A waveguide of width 3 with three bulges

x | 0 | 2 | 8 | 10 | 11 | 15 | 21 | 22 | 28 | 30
ceiling | 3 | 5 | 1 | 3 | 5 | 4 | 0 | 3 | 1 | −2
floor | 0 | 0 | −1 | −1 | 0 | −1 | −3 | −2 | −3 | −5

Two hard walls run straight between these heights, and level beyond them. Bound the eigenvalues λₙ of −∇² below the continuum.

Bounds are rounded outwards (lower ones down, upper ones up), and all levels with the potential V are rounded down. Gaps and percentages come from the printed numbers.

The continuum's edge is π²/9 = 1.096623. A cross-section of width w costs at least V = π²/w², so the lowest level of −f″ + Vf is a lower bound. Trial states f(x) times the local transverse ground state instead see W = V + (π²(a² + ab + b²)/3 + (a − b)²/4)/w², where a and b are the floor's and ceiling's slopes. So every level of −f″ + Wf is an upper bound (Born–Huang).

x | w | a, b | Ww²
0 to 2 | 3 to 5 | 0, 1 | 4π²/3 + 1/4 = 13.41
2 to 8 | 5 to 2 | −1/6, −2/3 | 43π²/36 + 1/16 = 11.85
8 to 10 | 2 to 4 | 0, 1 | 4π²/3 + 1/4 = 13.41
10 to 11 | 4 to 5 | 1, 2 | 10π²/3 + 1/4 = 33.15
11 to 15 | 5 | −1/4, −1/4 | 17π²/16 = 10.49
15 to 21 | 5 to 3 | −1/3, −2/3 | 34π²/27 + 1/36 = 12.46
21 to 22 | 3 to 5 | 1, 3 | 16π²/3 + 1 = 53.64
22 to 28 | 5 to 4 | −1/6, −1/3 | 115π²/108 + 1/144 = 10.52
28 to 30 | 4 to 3 | −1, −3/2 | 31π²/12 + 1/16 = 25.56

At the energy edge − κ², the solution that decays on the left starts with f′/f = κ. By Sturm, a level lies lower exactly if f has a node or ends with f′/f < −κ. In unit steps, integrate with each step's least V at κ = 0.79, and with its largest W at κ = 0.69. The integration carries unrounded values.

to x | w there | least V | f′/f | largest W | f′/f
1 | 4 | 0.617 | 0.529 | 1.490 | 0.890
2 | 5 | 0.395 | 0.291 | 0.838 | 0.597
3 | 9/2 | 0.395 | 0.163 | 0.585 | 0.350
4 | 4 | 0.487 | 0.153 | 0.741 | 0.348
5 | 7/2 | 0.617 | 0.254 | 0.967 | 0.503
6 | 3 | 0.806 | 0.451 | 1.317 | 0.760
7 | 5/2 | 1.097 | 0.706 | 1.896 | 1.084
8 | 2 | 1.579 | 1.003 | 2.963 | 1.506
9 | 3 | 1.097 | 0.830 | 3.352 | 1.647
10 | 4 | 0.617 | 0.540 | 1.490 | 1.016
11 | 5 | 0.395 | 0.296 | 2.072 | 1.186
12 | 5 | 0.395 | 0.166 | 0.419 | 0.427
13 | 5 | 0.395 | 0.073 | 0.419 | 0.145
14 | 5 | 0.395 | −0.006 | 0.419 | −0.061
15 | 5 | 0.395 | −0.086 | 0.419 | −0.296
16 | 14/3 | 0.395 | −0.182 | 0.572 | −0.495
17 | 13/3 | 0.453 | −0.247 | 0.663 | −0.884
18 | 4 | 0.526 | −0.257 | 0.779 | −4.6
19 | 11/3 | 0.617 | −0.158 | 0.926 | node
20 | 10/3 | 0.734 | 0.097 | 1.121 | –
21 | 3 | 0.888 | 0.427 | 1.384 | –
22 | 5 | 0.395 | 0.241 | 5.960 | –
23 | 29/6 | 0.395 | 0.129 | 0.450 | –
24 | 14/3 | 0.422 | 0.069 | 0.483 | –
25 | 9/2 | 0.453 | 0.047 | 0.519 | –
26 | 13/3 | 0.487 | 0.059 | 0.560 | –
27 | 25/6 | 0.526 | 0.105 | 0.606 | –
28 | 4 | 0.568 | 0.180 | 0.657 | –
29 | 7/2 | 0.617 | 0.271 | 2.086 | –
30 | 3 | 0.806 | 0.459 | 2.840 | –

The first ends above −0.79 with no node, so no level is below 0.4725. The second has a node, so λ₁ ≤ 0.6206. These and finer steps give these levels, where with V only the first is a bound:

step | levels with V | with W
1 | 0.4781, 0.5404, 0.6292, 0.6927, 0.7950, 0.9769, 1.0597 | 0.6073, 0.7330, 0.9688, 0.9964
1/4 | 0.4923, 0.5688, 0.6819, 0.7308, 0.8421, 1.0297 | 0.5901, 0.7018, 0.8654, 0.9502
1/32 | 0.4967, 0.5778, 0.7002, 0.7428, 0.8577, 1.0457 | 0.5858, 0.6942, 0.8405, 0.9378

Cutting off a lead 1.5 widths down with a Robin wall of coefficient κ leaves a tail that costs at least its threshold minus κ². So λₙ is at least the smaller of that and the cut region's n-th level, which finite elements bound by Lehmann–Goerisch. The same functions, with tails that decay at the rate κ, give upper bounds. Binding is the edge minus the upper bound.

n | κ | lower | upper | binding/edge | gap/binding
1 | 0.7283 | 0.565989 | 0.565991 | 48.4% | 0.00038%
2 | 0.6549 | 0.667539 | 0.667548 | 39.1% | 0.0021%
3 | 0.5571 | 0.786171 | 0.786175 | 28.3% | 0.0013%
4 | 0.4735 | 0.872300 | 0.872304 | 20.5% | 0.0018%
5 | 0.02171 | 1.096103 | 1.096135 | 0.045% | 6.6%

Neumann cuts at x = 0 and 30 leave level 6 at or above 1.197, so exactly five levels lie below the edge. Of the binding energies of the first four, in steps of 1/32, V gives 113%, 121%, 128% and 158%, and W gives 96%, 94%, 83% and 71%. The stepped V also has one spurious level.